Temple's bound for H₈⁷⁺ as a heptagonal pyramid

Nuclei 1–7 (charge 1) are at height z = 0, 2.875 from the z axis, at azimuths 0°, 360/7°, …, 2160/7°; nucleus 8 (charge 1) is at (0,0,1.5). They are held fixed. An electron in ℝ³, at distances r₁, …, r₈ from them, has H = −½Δ − 1/r₁ − … − 1/r₈ in atomic units. We enclose its ground energy E from a trial function's mean ⟨H⟩ and variance σ².

Bounds are rounded outwards (lower ones down, upper ones up), and gaps come from the printed numbers. Each basis's ⟨H⟩ and Eckart's numerator are rounded up, and ρ and Eckart's denominator down.

The point group C₇v makes the sites within {1–7} equivalent. The distances, which the sums use unrounded, are
site | to 1 | to 2 | to 3 | to 4 | to 5 | to 6 | to 7 | to 8 | others' charge/distance, summed | ⟨H⟩ in its 1s orbital
1 | 0 | 2.49 | 4.50 | 5.61 | 5.61 | 4.50 | 2.49 | 3.24 | 1.91 | −2.39
8 | 3.24 | 3.24 | 3.24 | 3.24 | 3.24 | 3.24 | 3.24 | 0 | 2.16 | −2.64

The ground state has no node, so the group leaves it unchanged, and all trial functions below are invariant too. If ρ is at most the next level of that symmetry, then ⟨(H−E)(H−ρ)⟩ ≥ 0, so E ≥ ⟨H⟩ − σ²/(ρ − ⟨H⟩) once ⟨H⟩ < ρ. Birman–Schwinger with N Sturmian shells on each of the 8 sites and a bounded tail certifies these floors under the first three such levels:
N | lowest | second | third | time
2 | −5.57 | −5.56 | −4.12 | 20 ms
4 | −3.15 | −2.96 | −2.38 | 20 ms
6 | −2.87 | −2.51 | −2.08 | 30 ms
8 | −2.84 | −2.44 | −2.05 | 50 ms
12 | −2.83 | −2.42 | −2.04 | 0.3 s
18 | −2.820 | −2.406 | −2.032 | 3.7 s
So take ρ = −2.41.

As a first trial function u, add up
3e^(−0.4rᵢ²) + 2e^(−2.5rᵢ²) for i = 1–7;
10e^(−0.4r₈²) + 6e^(−2.5r₈²).
With T = −½Δ and V = T − H, normalized u has ⟨T⟩ = 0.439, ⟨V⟩ = 3.173, ‖Tu‖² = 0.749, 2⟨Tu,Vu⟩ = 3.887 and ⟨V²⟩ = 10.952. So ⟨H⟩ is in [−2.734, −2.733] and σ² = ‖Hu‖² − ⟨H⟩² ≈ 0.749 − 3.887 + 10.952 − 7.474, from unrounded integrals, is at most 0.340, which gives E ≥ −2.734 − 0.340/0.323 ≥ −3.79.

Now give each site Gaussians with exponents 0.02×2.5ʲ, j = 0–31 for s, 1–10 for p, 1–6 for d and 2–4 for f, and keep their combinations of that symmetry; the interval integrals take 11 s. Temple uses the Ritz vector, and Lehmann's bound is Temple's maximized over the basis, which grows in j or in angular momentum, whichever gives the smaller σ². The split is the percentage of σ² within 0.12 of a site, from 0.12 to 1.2, and beyond 1.2 (uncertified).
basis | size | ⟨H⟩ | σ² ≤ | split | Temple | Lehmann | its gap/(−E)
s, j≤3 | 8 | −2.700 | 0.351 | 28/48/24 | −3.92 | −3.84 | 40%
sp, j≤3 | 17 | −2.770 | 0.241 | 35/55/10 | −3.44 | −3.35 | 21%
sp, j≤6 | 32 | −2.815 | 0.169 | 84/14/2 | −3.24 | −3.14 | 12%
sp, j≤10 | 52 | −2.8165 | 0.0383 | 87/4/9 | −2.911 | −2.903 | 3.1%
sp, j≤15 | 62 | −2.8165 | 0.00849 | 44/16/40 | −2.838 | −2.835 | 0.66%
spd, j≤15 | 86 | −2.81802 | 0.00400 | 88/4/8 | −2.8279 | −2.8273 | 0.33%
spd, j≤20 | 96 | −2.81802 | 0.000838 | 44/18/38 | −2.8201 | −2.8198 | 0.063%
spdf, j≤20 | 111 | −2.81809 | 0.000447 | 80/7/13 | −2.8192 | −2.8192 | 0.039%
spdf, j≤25 | 121 | −2.818099 | 0.000129 | 33/24/43 | −2.81842 | −2.81835 | 0.0089%
spdf, j≤31 | 133 | −2.818099 | 9.49×10⁻⁵ | 9/32/59 | −2.81834 | −2.81826 | 0.0057%
In the last row Temple's bound is 9.49×10⁻⁵/0.408 ≈ 0.00023 under ⟨H⟩, and beats the Sturmian floor −2.820.

Raising the top exponent from 18626 to 1.8×10⁶ divides σ² by 4.8 and lifts Temple's bound by 0.0078, while the unrounded ⟨H⟩ moves by 7×10⁻⁹. A missing cusp costs variance in proportion to (charge × ψ)² at the site. The best ψ has |ψ| = 0.13 at {1–7} and |ψ| = 0.38 at {8}, which, counting every site, predicts shares of 45% and 55%; within 0.12 of the sites, the row spd, j≤15 has 47% and 53%.

Leaving out some of the 133 functions moves the two unrounded bounds as follows:
left out | ⟨H⟩ rises by | Lehmann falls by
j>10 | 6.5×10⁻⁶ | 0.074
exponents up to 0.05 | 7.5×10⁻⁷ | 7.8×10⁻⁶
p | 0.0038 | 0.026
d | 0.00053 | 0.0033
f | 7.0×10⁻⁵ | 0.00067
those on {1–7} | 0.035 | 0.023
those on {8} | 0.033 | 0.011

The second level's floor from N = 4, −2.96, is under E itself and can't serve as ρ. With ρ = −2.51 from N = 6, Temple's last gap would be 0.00031 in place of 0.00023. Ignoring symmetry, ρ couldn't exceed the first excited level, about −2.557 (uncertified), which would widen the gap at least 1.5-fold. Lehmann's method with two levels under ρ = −2.04 gives E ≥ −2.81819. Its floor for the second level of this symmetry, with the second Ritz value, puts that level in [−2.40264, −2.40247], which is [0.41545, 0.41572] above E. By Eckart's inequality, at most (⟨H⟩ − E)/(ρ − E) ≤ 9.1×10⁻⁵/0.408 ≤ 0.00023 of the last Ritz vector's squared norm lies outside the true state. Altogether −2.81819 ≤ E ≤ −2.818099.